Bounds on the pair-binding energy of a triangular prism in the attractive Hubbard model

The six sites have one orbital each, and the nine bonds are 1–2–3, 4–5–6, 1–3, 1–4, 2–5, 3–6 and 4–6. The Hamiltonian is H = −t Σ hᵢⱼ + U Σ nᵢ↑nᵢ↓, where hᵢⱼ = Σσ (c†ᵢσ cⱼσ + h.c.) hops along a bond. Here t = −1 and U = −3, so energies are in units of |t|.

E(N) is the lowest energy of this finite lattice model with N electrons and any spin. We bound Δ = E(6) + E(4) − 2E(5).

Bounds are rounded outwards (lower ones down, upper ones up, after a tiny safety margin that can shift even round values). Differences and percentages come from the printed numbers.

The one-electron levels are −2 (twice), 0 (twice), 1 and 3, so five free electrons leave an open shell, with one in the two orbitals at 0.

energy | N = 4 | N = 5 | N = 6 | second difference
free electrons | −8.000 | −8.000 | −8.000 | 0.000
least interaction energy | −6 | −6 | −9 | −3
best determinant found (upper bounds) | −9.999 | −11.059 | −13.049 | −0.930
numerical eigenvector (upper bounds) | −10.715 | −11.659 | −13.922 | −1.319

The numerical eigenvectors have spins 0, 1/2 and 0. To prove Δ < 0, a lower bound on E(5) must exceed the mean of its neighbours' upper bounds, −12.3185. For each N we minimize ⟨H⟩ over moments for which ⟨A†B⟩ is a positive semidefinite matrix and ⟨A†(Σnᵢ − N)⟩ = 0, averaging over the 12 permutations of the sites that preserve H, and verify the dual solution in interval arithmetic. For N = 5 every multiplet has a member with total Sᶻ = ½, so that is fixed too. At odd N, operators that lead to an impossible sector are set to annihilate the state. Rung 0 draws A and B from 1, cᵢσ, nᵢ, nᵢ↑nᵢ↓, cᵢ↑cᵢ↓ and the spins Sᵢ, and each later rung adds a family, all together with adjoints, spin-rotated images and i ↔ j.

rung | added | most moments | seconds | E(4) ≥ | E(5) ≥ | E(6) ≥ | Δ ≥ | Δ ≤
0 | – | 33 | 0.1 | −14.001 | −14.001 | −17.001 | −7.684 | 3.365
1 | nᵢ↓cᵢ↑ on the 6 sites | 45 | 0.2 | −11.013 | −12.395 | −14.613 | −2.308 | 0.153
2 | c†ⱼ↓cᵢ↑cᵢ↓ on the 9 bonds | 96 | 0.2 | −10.902 | −12.165 | −14.479 | −2.063 | −0.307
3 | nᵢcⱼ↑ on the 9 bonds | 166 | 0.4 | −10.755 | −11.886 | −14.089 | −1.526 | −0.865
4 | c†ᵢσ cⱼσ′ and cᵢσ cⱼσ′ on the 9 bonds | 227 | 0.6 | −10.755 | −11.877 | −14.085 | −1.522 | −0.883
5 | c†ₖ↓cᵢ↑cᵢ↓ on the 6 pairs i, k two bonds apart | 268 | 0.8 | −10.744 | −11.818 | −14.052 | −1.478 | −1.001
6 | nᵢcₖ↑ on the 6 pairs i, k two bonds apart | 284 | 0.9 | −10.738 | −11.784 | −14.005 | −1.425 | −1.069
7 | Sᶻᵢcⱼ↑ + S⁻ᵢcⱼ↓ on the 9 bonds | 397 | 1.5 | −10.722 | −11.761 | −13.982 | −1.386 | −1.115
8 | the spin-½ parts of c†cc, one factor per site, on the 14 connected triples | 708 | 13 | −10.716 | −11.679 | −13.928 | −1.326 | −1.279

Rung 2 is the first to prove Δ < 0, so no chemical potential makes N = 5 the ground state. Moving one electron between two separate copies that hold 5 each lowers their total energy by 1.279 to 1.326. Rung 5 shows that the determinants' −0.930 is too high. The last brackets on the three energies are 0.001, 0.020 and 0.006 wide, which makes that on Δ 0.047 wide, or 3.6% of the trial states' |Δ|.

Rung 8 gives these bounds when it is told less about the sector. With only the mean number fixed, it admits an equal mixture of 4 and 6 electrons, so no list of operators could prove Δ < 0.

rung 8 with | E(4) ≥ | E(5) ≥ | E(6) ≥ | Δ ≥ | Δ ≤
no condition on Sᶻ | −10.716 | −12.030 | −13.928 | −1.326 | −0.577
only ⟨Σnᵢ⟩ = N | −10.716 | −12.338 | −13.929 | −1.327 | 0.039

These are some of the last rung's uncertified moments, with the symmetry-averaged trial states' in brackets.

moment | N = 4 | N = 5 | N = 6
⟨n₁⟩ | 0.667 (0.667) | 0.833 (0.833) | 1.000 (1.000)
Σ⟨nᵢ↑nᵢ↓⟩ | 1.158 (1.158) | 1.450 (1.428) | 2.244 (2.239)

Around other electron numbers, rung 8 gives:

N | E(N) ≥ | E(N) ≤ | Δ ≥ | trial Δ | Δ ≤
2 | −5.420 | −5.419 | – | – | –
3 | −7.453 | −7.452 | −1.232 | −1.230 | −1.228
4 | −10.716 | −10.715 | 2.298 | 2.319 | 2.321
5 | −11.679 | −11.659 | −1.326 | −1.319 | −1.279
6 | −13.928 | −13.922 | 1.413 | 1.445 | 1.457
7 | −14.752 | −14.740 | −1.336 | −1.329 | −1.305
8 | −16.888 | −16.887 | 1.687 | 1.700 | 1.702
9 | −17.335 | −17.334 | – | – | –